Hydrogen in a hard sphere with an axial octupole

In atomic units and without spin, H = ½p² − 1/r + 0.01(2z³ − 3x²z − 3y²z) in the continuum ball r < 4, with ψ = 0 at its wall. Enclose E, the lowest level with L_z = 1. Levels are counted within that sector.

Bounds are rounded outwards (lower ones and floors down, upper ones up). Gaps come from the printed numbers.

Split off U = 0.01(2z³ − 3x²z − 3y²z), which is at least −1.28 in the ball. The rest separates, and local energies bound its first levels:
level | orbital | at least | with U = −1.28
1 | 2p | 0.1435 | −1.1365
2 | 3d | 0.6213 | −0.6587
3 | 4f | 1.1430 | −0.1370
4 | 3p | 1.2615 | −0.0185
5 | 5g | 1.7299 | 0.4499
6 | 4d | 2.0684 | 0.7884

Try f = r(4 − r)Y(1, 1), where Y(ℓ, m) are normalized spherical harmonics with Condon–Shortley signs.
  (2z³ − 3x²z − 3y²z)Y(1, 1) = r³[−(6√5/35)Y(2, 1) + (2√30/21)Y(4, 1)], and ⟨r³⟩ = 56/3.
With ⟨½p²⟩ = 21/32 and ⟨1/r⟩ = 7/16, E ≤ 0.65625 − 0.4375 ≤ 0.2188, and the variance is 0.1919. Temple's bound E ≥ ⟨H⟩ − variance/(ρ − ⟨H⟩) needs a floor ρ under level 2 but above ⟨H⟩, and −0.6587 is too low.

To raise it, replace U by sU − 1.28(1 − s), so that every level rises with s. A floor ρ for one level then stays valid at larger s. There, each negative root of (H − ρ)v = μ(H − ρ)²v in a basis gives a floor ρ + 1/μ for one of the levels below (Lehmann). With 105 polynomials, and each s chosen beforehand from their Ritz values:
s | floor used | new floors, from level 1 | seconds, given the matrices
0.25 | 0.7884 for level 6 | −0.8173, −0.3392, 0.1820, 0.3002, 0.7701 | 0.04
0.6 | 0.7701 for level 5 | −0.3730, 0.1065, 0.6252, 0.7421 | 0.006
0.65 | 0.7421 for level 4 | −0.3098, 0.1700, 0.6881 | 0.005
1 | 0.6881 for level 3 | 0.1311, 0.6135 | 0.005
With ρ = 0.6135 as the floor for level 2, the single function f gives about 0.21875 − 0.1919/0.3948, so E ≥ −0.27. Four orthogonal functions, each normalized, do better:
function | row of H | row of H² | coefficient
r(4 − r)Y(1, 1) | 0.2188, 0.3147, −0.0806, 0.1168 | 0.23976, 0.95286, −0.11778, 0.32263 | 30
r(4 − r)(r − 5/2)Y(1, 1) | 0.3147, 1.4813, −0.0624, 0.1163 | 0.95286, 4.52989, −0.23857, 0.62307 | −6
r²(4 − r)Y(2, 1) | −0.0806, −0.0624, 0.7500, 0 | −0.11778, −0.23857, 1.17235, 0.00183 | 1
r⁴(4 − r)Y(4, 1) | 0.1168, 0.1163, 0, 2.1125 | 0.32263, 0.62307, 0.00183, 8.02575 | −1
That mixture has ⟨H⟩ ≈ 130.1177/938 ≈ 0.1387, ⟨H²⟩ ≈ 28.93996/938 ≈ 0.03085 and variance 0.0116, so 0.114 ≤ E ≤ 0.139.

Lehmann's lower bound is Temple's for the best mixture. Here it and Ritz's upper bound use polynomials in r, x, y and z that vanish at the wall, and Δ ≈ 0.482 is the distance to level 2.
degree | functions | Lehmann from 0.6135 | Ritz | gap/Δ | seconds, given the matrices
2 | 1 | −0.27 | 0.22 | 1.0 | 0.003
3 | 3 | 0.111 | 0.138 | 0.056 | 0.003
4 | 6 | 0.119 | 0.137 | 0.037 | 0.003
5 | 10 | 0.1236 | 0.1322 | 0.018 | 0.003
6 | 15 | 0.13087 | 0.13115 | 5.8e-4 | 0.003
8 | 28 | 0.13100 | 0.13112 | 2.5e-4 | 0.003
10 | 45 | 0.13110705 | 0.13110777 | 1.5e-6 | 0.004
12 | 66 | 0.131107700 | 0.131107725 | 5.2e-8 | 0.005
The first floor, −0.6587, is below E itself.

The best function has ⟨2z³ − 3x²z − 3y²z⟩ ≈ −2.49 (f has 0), and its largest weights are 0.9821 on Y(1, 1), 0.0148 on Y(2, 1), 0.0030 on Y(4, 1), 2.8e-5 on Y(5, 1) and 6.0e-6 on Y(7, 1) (uncertified).

Scaling the applied field:
factor | steps in s | level 2's floor before | after | lower | upper
0.1 | 1 | 0.4933 | 0.6212 | 0.143403 | 0.143404
0.3 | 1 | 0.2373 | 0.6206 | 0.142411 | 0.142412
0.7 | 3 | −0.2747 | 0.6175 | 0.137447 | 0.137448
1 | 4 | −0.6587 | 0.6135 | 0.131107 | 0.131108
1.3 | 6 | −1.0427 | 0.6079 | 0.122513 | 0.122514